Heisenberg triangular-lattice fragment of seven spins with a uniform cavity mode

With Pauli matrices X, Y, Z, and no cut-off on the quanta, whose energy is the unit,
H = h + a†a + gV(a + a†), g = 0.3,
h = 0.25(X₁ + X₂ + X₃ + X₄ + X₅ + X₆ + X₇) + 0.5(X₁X₂ + Y₁Y₂ + Z₁Z₂ + X₂X₃ + Y₂Y₃ + Z₂Z₃ + X₂X₆ + Y₂Y₆ + Z₂Z₆ + X₃X₄ + Y₃Y₄ + Z₃Z₄ + X₃X₅ + Y₃Y₅ + Z₃Z₅ + X₃X₆ + Y₃Y₆ + Z₃Z₆ + X₄X₅ + Y₄Y₅ + Z₄Z₅ + X₆X₇ + Y₆Y₇ + Z₆Z₇),
V = Z₁ + Z₂ + Z₃ + Z₄ + Z₅ + Z₆ + Z₇.
Enclose the lowest energy E.

Bounds are rounded outwards (lower ones down, upper ones up). Gaps come from the printed numbers.

h has the lowest level −5.4861. With |A|² = A†A, dropping |a + gV|² leaves h − 0.09V² ≥ −5.577, where
V² = 7 + 2(Z₁Z₂ + Z₁Z₃ + Z₁Z₄ + Z₁Z₅ + Z₁Z₆ + Z₁Z₇ + Z₂Z₃ + Z₂Z₄ + Z₂Z₅ + Z₂Z₆ + Z₂Z₇ + Z₃Z₄ + Z₃Z₅ + Z₃Z₆ + Z₃Z₇ + Z₄Z₅ + Z₄Z₆ + Z₄Z₇ + Z₅Z₆ + Z₅Z₇ + Z₆Z₇).
The bound ignores the commutators
C = [h, V] = −0.5i(Y₁ + Y₂ + Y₃ + Y₄ + Y₅ + Y₆ + Y₇),
D = [V, C] = −X₁ − X₂ − X₃ − X₄ − X₅ − X₆ − X₇,
C†C = 1.75 + 0.5(Y₁Y₂ + Y₁Y₃ + Y₁Y₄ + Y₁Y₅ + Y₁Y₆ + Y₁Y₇ + Y₂Y₃ + Y₂Y₄ + Y₂Y₅ + Y₂Y₆ + Y₂Y₇ + Y₃Y₄ + Y₃Y₅ + Y₃Y₆ + Y₃Y₇ + Y₄Y₅ + Y₄Y₆ + Y₄Y₇ + Y₅Y₆ + Y₅Y₇ + Y₆Y₇).

Eigenstates have ⟨[H, Va]⟩ = ⟨(C − V)a − gV²⟩ = 0. Adding cg times this and its adjoint turns the square into |a + g(1 − c)V − gcC|², and leaves h − g²[(1 + c²)V² − c(1 − c)D + c²C†C]. Its lowest level, a lower bound on E for any c, is at least −5.570 at c = 0.1, −5.568 at 0.15, −5.567 at 0.2, −5.567 at 0.25 and −5.568 at 0.3 (near the best of eleven values tried, 50 ms in all). For c = 0.2 the operator is
h − 0.0936V² + 0.0144D − 0.0036C†C = −0.6615 + 0.2356(X₁ + X₂ + X₃ + X₄ + X₅ + X₆ + X₇) + 0.5(X₁X₂ + X₂X₃ + X₂X₆ + X₃X₄ + X₃X₅ + X₃X₆ + X₄X₅ + X₆X₇) + 0.4982(Y₁Y₂ + Y₂Y₃ + Y₂Y₆ + Y₃Y₄ + Y₃Y₅ + Y₃Y₆ + Y₄Y₅ + Y₆Y₇) + 0.3128(Z₁Z₂ + Z₂Z₃ + Z₂Z₆ + Z₃Z₄ + Z₃Z₅ + Z₃Z₆ + Z₄Z₅ + Z₆Z₇) − 0.0018(Y₁Y₃ + Y₁Y₄ + Y₁Y₅ + Y₁Y₆ + Y₁Y₇ + Y₂Y₄ + Y₂Y₅ + Y₂Y₇ + Y₃Y₇ + Y₄Y₆ + Y₄Y₇ + Y₅Y₆ + Y₅Y₇) − 0.1872(Z₁Z₃ + Z₁Z₄ + Z₁Z₅ + Z₁Z₆ + Z₁Z₇ + Z₂Z₄ + Z₂Z₅ + Z₂Z₇ + Z₃Z₇ + Z₄Z₆ + Z₄Z₇ + Z₅Z₆ + Z₅Z₇).

The adiabatic bound works with the coordinate q = (a + a†)/2 instead. The zero-point energy of an oscillator of frequency κ gives a†a ≥ (1 − κ²)q² − (1 − κ)/2, and what is left can be minimized at each q. The lowest level of h + 0.6qV is concave in q, so it lies above its chords, and its slope is at most 4.2 in size. At q = 0, ±0.4, …, ±2.8 it is at least −5.487, −5.583, −5.778, −5.999, −6.546, −7.294, −8.472, −9.657. With κ = 0.65 the worst piece is 2.103 − 4.2q + 0.5775q² − 0.175, at q ≈ 3.636, so E ≥ −5.709. A finer and wider grid gives −5.668 at κ = 0.65, and a coherent state at q = 0 gives E ≤ −5.486.

Ritz gives −5.5438 with 1 quantum and −5.54713 with 2. From below, E ≥ x if every 128×128 pivot Fₙ = h + n − x − (n + 1)g²VFₙ₊₁⁻¹V is positive, where a completed square shows Fₙ ≥ n/2 for large n. With that and Ritz at 26 quanta, E is in [−5.5472737, −5.5472736] (0.3 s). Relative to the shift from h's level (≈ 0.0612) the gaps are 49% (square), 32% (commutator) and 197% (adiabatic).

uncertified means | h | V² | D | C†C
lowest level at c = 0 | −5.49 | 1.00 | 1.00 | 0.25
at c = 0.2 | −5.49 | 1.00 | 1.00 | 0.25
Ritz state, with ⟨a†a⟩ ≈ 0.044 | −5.47 | 1.00 | 0.92 | 0.25

As g varies, with the lower bounds on the left:
g | square | commutator (c) | adiabatic (κ) | E | coherent state
0.075 | −5.492 | −5.492 (0.2) | −5.499 (0.98) | [−5.490, −5.489] | −5.486
0.15 | −5.509 | −5.507 (0.2) | −5.530 (0.92) | [−5.502, −5.501] | −5.486
0.225 | −5.537 | −5.532 (0.2) | −5.582 (0.82) | [−5.521, −5.520] | −5.486
0.3 | −5.577 | −5.567 (0.2) | −5.668 (0.65) | [−5.548, −5.547] | −5.486
0.45 | −6.324 | −6.323 (0.01) | −6.792 (0.05) | [−6.308, −6.307] | −6.303
0.6 | −13.691 | −13.691 (0) | −14.184 (0) | [−13.684, −13.683] | −13.680